Error bounds on the valence population of Mn in sextet MnS

MnS has a bond of 2.06 Å, with z pointing from Mn to S. Ĥ is the Coulomb Hamiltonian of 13 electrons (28 more are frozen) in 10 orbitals: 9σ² 10σ² 4π⁴ 1δ² 11σ¹ 5π² of Hartree–Fock (ROHF) in def2-TZVP, and the virtual combination closest to the MINAO space. Its rounded integrals define a finite-basis problem, not the continuum one. Energies are in mEh, with totals counted from E(ROHF) = −1547.352 Eh. The spin-averaged Fock levels are 9σ −805 (90% on S), 10σ −345 (77% on S), 4π −310 (95% on S), 1δ −176 (100% on Mn), 11σ −170 (99% on Mn), 5π −163 (96% on Mn) and 12σ 52 (69% on Mn). Percentages are uncertified weights of orbitals on atoms and, below, of vectors in excitations i → a of the ROHF determinant (only the largest are listed).

ψ is the lowest of 522 ⁶A₁ states (in C₂v), and A is the valence population of Mn, the number of electrons in its atomic orbitals. Operators are projected on these states. Atomic orbitals are the valence MINAO functions, projected on the active orbitals and Löwdin-orthogonalized. Enclose ⟨A⟩ in ψ from the means E, a and standard deviations σ, Δ of Ĥ, A in trial states φ: configuration interaction truncated by excitation rank. A sharp floor under the second level may be used. Bounds are rounded outwards. Widths are taken from the printed bounds; other table entries, intermediate steps and diagnostics use unrounded values.

As an exception, ratios quoted in the text come from the printed numbers. Bounds on sin θ are rounded up, and the worst-case cos θ down.

The one-electron matrix of A has the rounded eigenvalues 0 (×4), 1 (×6). Filling the unrounded ones from either end with 9 up spins and 4 down spins gives A₋ = 5 ≤ A ≤ A₊ = 10. Shell by shell, ROHF gives 2×0.097 (9σ) + 2×0.227 (10σ) + 4×0.044 (4π) + 2×1.000 (1δ) + 0.985 (11σ) + 2×0.956 (5π) ≈ 5.72. The determinant's Δ² = 2×0.384² (10σ → 12σ) + 2×0.248² (9σ → 12σ) + 2×0.205² (4π → 5π) + 0.0774² (10σ → 11σ) + … ≈ 0.719², and its σ² = 95.7² is 41% 10σ² → 12σ², 17% 10σ 4π → 5π 12σ and 15% 9σ² → 12σ². The second ⁶A₁ level (68% 10σ → 12σ), rounded down, is β = 91. A verified Cholesky factorization of Ĥ − β plus a rank-one term proves that only ψ lies below it (this step needs the whole matrix, and is not timed below).

Write ψ = φ cos θ + χ sin θ, with χ ⊥ φ. Any admixture of levels above β adds to the spread of φ's energy, so (Temple, Eckart) tan θ ≤ σ/(β − E), which for CIS is 96.09/(91 + 6.1): at worst, sin θ = 0.704 and cos θ = 0.7101. If B ⪰ 0 has mean b in φ, Cauchy–Schwarz gives ⟨B⟩ ≥ ⟨ψ|B|φ⟩²/b ≥ (b cos θ − Δ sin θ)²/b for a positive bracket (Weinhold). Here a = 5.761 and Δ = 0.7212. For B = A − 5 the bracket is 0.761×0.7101 − 0.7212×0.704 = 0.033, which adds next to nothing to A₋. For B = 10 − A the bracket is 4.239×0.7101 − 0.7212×0.704 = 2.502, so ⟨A⟩ ≤ 10 − 2.502²/4.239 ≈ 8.6.

The same steps for each trial state, with the milliseconds taken to find it, give:
φ | dimension | ms | E | σ | a | Δ | sin θ ≤ | lower | upper
ROHF | 1 | <0.1 | 0.0 | 95.7 | 5.720 | 0.719 | 0.725 | A₋ | 8.63
CIS | 21 | 0.3 | −6.1 | 96.1 | 5.761 | 0.721 | 0.704 | A₋ | 8.52
CISD | 119 | 1 | −21.2 | 22.7 | 5.857 | 0.646 | 0.199 | 5.59 | 6.27
CISDT | 349 | 9 | −21.7 | 2.30 | 5.856 | 0.640 | 0.0205 | 5.829 | 5.884
CISDTQ | 502 | 19 | −21.7 | 0.189 | 5.8557 | 0.640 | 0.00168 | 5.8535 | 5.8579

The ROHF value, 5.72034, is first excluded by CISDT, and CISDTQ proves that correlation in this space raises ⟨A⟩ by 0.1331 to 0.1376. The net charge on Mn, 7 − ⟨A⟩, lies in [1.1421, 1.1465]. The width at CISDTQ is 3.2% of 0.136, the distance from ROHF's 5.720 to the uncertified true 5.856.

Diagonalization (uncertified) gives E₀ = −21.70 and ⟨A⟩ = 5.85570, and locates the slack. For some of the trial states, the table compares the bound on sin θ that an exact E₀ would allow with the true value, and then shows what the error χ is made of and how much it changes ⟨A⟩:
φ | E − E₀ | Eckart's √((E − E₀)/(β − E₀)) | true sin θ | χ | unsigned cosine of χ and (A − a)φ | linear term, sin 2θ ⟨χ, Aφ⟩ | ⟨A⟩ − a
CIS | 16 | 0.38 | 0.20 | 83% doubles | 0.29 | 0.081 | 0.095
CISD | 0.54 | 0.070 | 0.030 | 80% triples | 0.058 | −0.0023 | −0.0015
CISDT | 0.0023 | 0.0046 | 0.0011 | 93% quadruples | 0.065 | 9.1×10⁻⁵ | 9.3×10⁻⁵

At CISD, the bound on sin θ is 6.6 times the truth: it allows for an error only 113 above E₀, while the root-mean-square excitation is 746. For CISD, (A − a)φ is 92% singles and χ mainly triples, and taking the two as parallel overstates the linear term 17-fold.

With CISDTQ's sin θ ≤ 0.00168, other observables are bounded too:
observable | range | ROHF | a | Δ | lower | upper
valence s population of S, the number of electrons in that atomic orbital | [0, 2] | 1.906 | 1.9163 | 0.280 | 1.9153 | 1.9173
electron repulsion, Σ1/r_ij over pairs of the 13 active electrons (in Eh) | [25.6, 41.2] | 29.1625 | 29.0362 | 1.03 | 29.0327 | 29.0397

Varying Mn–S, with new orbitals, CISDTQ gives:
Mn–S | β − E | σ | sin θ ≤ | range | a | Δ | lower | upper
1.80 Å | 131 | 0.288 | 0.00221 | [5, 10] | 5.9446 | 0.714 | 5.9414 | 5.9478
2.06 Å | 113 | 0.189 | 0.00168 | [5, 10] | 5.8557 | 0.640 | 5.8535 | 5.8579
2.30 Å | 93 | 0.141 | 0.00153 | [5, 10] | 5.9426 | 0.573 | 5.9408 | 5.9444
2.50 Å | 80 | 0.0957 | 0.00119 | [5, 10] | 6.0431 | 0.520 | 6.0418 | 6.0444

So ⟨A⟩ is lower at 2.06 Å than at any other value shown.